Lower bounds from spin-reflection positivity for 2,7-naphthoquinodimethane in the Pariser–Parr–Pople model

The molecule is C₁₂H₁₀, with the SMILES [CH2]c1ccc2ccc([CH2])cc2c1. Its 12 carbons, numbered in that order, have one π orbital each, and the 13 bonds are 1–2–…–9, 10–11–12, 2–12, 5–11 and 8–10. The Hamiltonian is H = −t Σ hᵢⱼ + U Σ nᵢ↑nᵢ↓ + Σ Vᵢⱼ(nᵢ − 1)(nⱼ − 1), where hᵢⱼ = Σσ (c†ᵢσ cⱼσ + h.c.) hops along a bond. Here t = 2.4 eV and U = 11.26 eV. The geometry is idealized as flat, with bonds of 1.4 Å, regular rings and radial bonds from the rings. The last sum has each pair of atoms once. At r Å apart, Vᵢⱼ is Ohno's form U/√(1 + (Ur/14.4)²) rounded to 0.01 eV, which at the shortest distances gives 7.59 eV at 1.40 Å, 5.25 eV at 2.425 Å and 4.68 eV at 2.80 Å.

E(M) is the lowest energy of this finite lattice model with 12 π electrons and Sᶻ = M, that is, with total spin at least M. We certify these energies and the spin gap.

Bounds are rounded outwards (lower ones down, upper ones up), unless marked ≈. Differences and percentages come from the printed numbers, and errors marked < are rounded up.

Atoms 1, 3, 5, 7, 9, 10 and 12 form one sublattice, against five in the other, and we start from half the difference, M = 1. Exchange particles and holes for the down spins, with a sign on one sublattice. A state becomes a 792×792 matrix W, indexed by the occupations a of seven up electrons and b of seven down holes. H acts as L(W) = TW + WT + D∘W, where T is the spinless hopping, ∘ multiplies entries, and D(a, b) = ½Σᵢⱼ Vᵢⱼ(aᵢ − bᵢ)(aⱼ − bⱼ) with Vᵢᵢ = 11.26 eV. Moving one electron from atom 1 to 2 costs D = 11.26 − 7.59 = 3.67 eV. The matrix V has no eigenvalue below 1.62 eV, so the cross term −a·Vb is minus a Gram matrix.

Replacing a Hermitian W by |W| can't raise that term and changes no other, so some lowest state has W₀ ⪰ 0 (Lieb). If W ≻ 0 and L(W) ⪰ eW, then E(1) tr(W₀W) = tr(W₀L(W)) ≥ e tr(W₀W). This matrix form of Barta's bound needs only 792×792 factorizations for 627,264 amplitudes. The Hückel levels are ±5.660, ±4.435, ±3.394, ±2.878, ±1.837 and 0 (twice) eV. W = 1 has L(W) = 2T, so the lowest seven give e ≈ 2×(−18.204) = −36.408 eV. The best determinant found gives −25.08744 eV and a converged Lanczos vector −26.39353 eV. Errors below are measured from the latter, as shares of the correlation energy between the two, 1.30609 eV.

The matrix exp(−βT) is a projected spin-density-wave state, and multiplying its entries by exp(−gD), a Jastrow factor, keeps it positive (β and g are in 1/eV). With tr W² = 1 and δ = 10⁻⁷ added to the diagonal, the largest e and the Rayleigh quotient bracket E(1) (a dash is below −100):

β | g = 0 | g = 0.02 | g = 0.05 | g = 0.07 | g = 0.1
0.3 | [−39, −23.5] | [−29.2, −23.2] | [−28.3, −22.6] | [−28.5, −22.0] | [−29.1, −21.0]
0.5 | [–, −24.8] | [−76, −25.1] | [−30.3, −25.2] | [−27.5, −25.0] | [−28.0, −24.6]
0.7 | [–, −24.9] | [–, −25.43] | [−43, −25.84] | [−29.8, −25.90] | [−28.5, −25.71]
1.5 | [–, −24.4] | [–, −25.2] | [−75, −25.90] | [−59, −26.14] | [−46, −26.20]
3 | [–, −24.3] | [–, −25.0] | [–, −25.81] | [–, −26.07] | [–, −26.16]
10 | [–, −24.3] | [–, −25.0] | [–, −25.81] | [–, −26.07] | [–, −26.16]

The best lower bound here, at β = 0.5 and g = 0.07, errs by 85%, and the best upper bound, at β = 1.5 and g = 0.1, by 15%. The latter state's own lower bound is worse than that of W = 1. Lanczos vectors grown from W = 1 needn't be positive, so δ is tuned for their lower bounds.

steps | least eigenvalue of W | δ | E(1) ≥ | error | E(1) ≤ | error
4 | −0.04 | 0.1 | −31.25 | 372% | −20.559 | 447%
8 | −0.01 | 0.1 | −27.96 | 120% | −25.501 | 68%
12 | −0.005 | 0.1 | −30.24 | 295% | −26.305 | 6.8%
16 | −9×10⁻⁴ | 0.01 | −29.32 | 224% | −26.3880 | 0.42%
24 | −7×10⁻⁵ | 0.001 | −26.80 | 31% | −26.39347 | 0.0046%
32 | −10⁻⁵ | 10⁻⁴ | −26.435 | 3.2% | −26.39353 | <0.0008%

After 94 Lanczos steps, W's eigenvalues begin 0.939, 0.147, 0.145, 0.136 and 0.112, and two of the 792 are below 10⁻⁷. With δ = 10⁻⁹ it proves −26.39354 ≤ E(1) ≤ −26.39353 eV, in 5.6 s. Other sectors go the same way.

M | size of W | free electrons | E(M) ≥ | E(M) ≤ | E(M) − E(M − 1)
0 | 924 | −36.408 | −26.3936 | −26.3935 | –
1 | 792 | −36.408 | −26.3936 | −26.3935 | [−0.0001, 0.0001]
2 | 495 | −32.734 | −23.5165 | −23.5164 | [2.8770, 2.8772]
3 | 220 | −26.978 | −19.2092 | −19.2091 | [4.3072, 4.3074]
4 | 66 | −20.190 | −13.7523 | −13.7522 | [5.4568, 5.4570]
5 | 12 | −11.320 | −7.5073 | −7.5072 | [6.2449, 6.2451]
6 | 1 | 0.000 | 0.0000 | 0.0000 | [7.5072, 7.5073]

So E(1) belongs to a triplet, no state lies more than 0.0001 eV below it, and the lowest state of higher spin is 2.8770 to 2.8772 eV above it, against 3.674 eV for free electrons.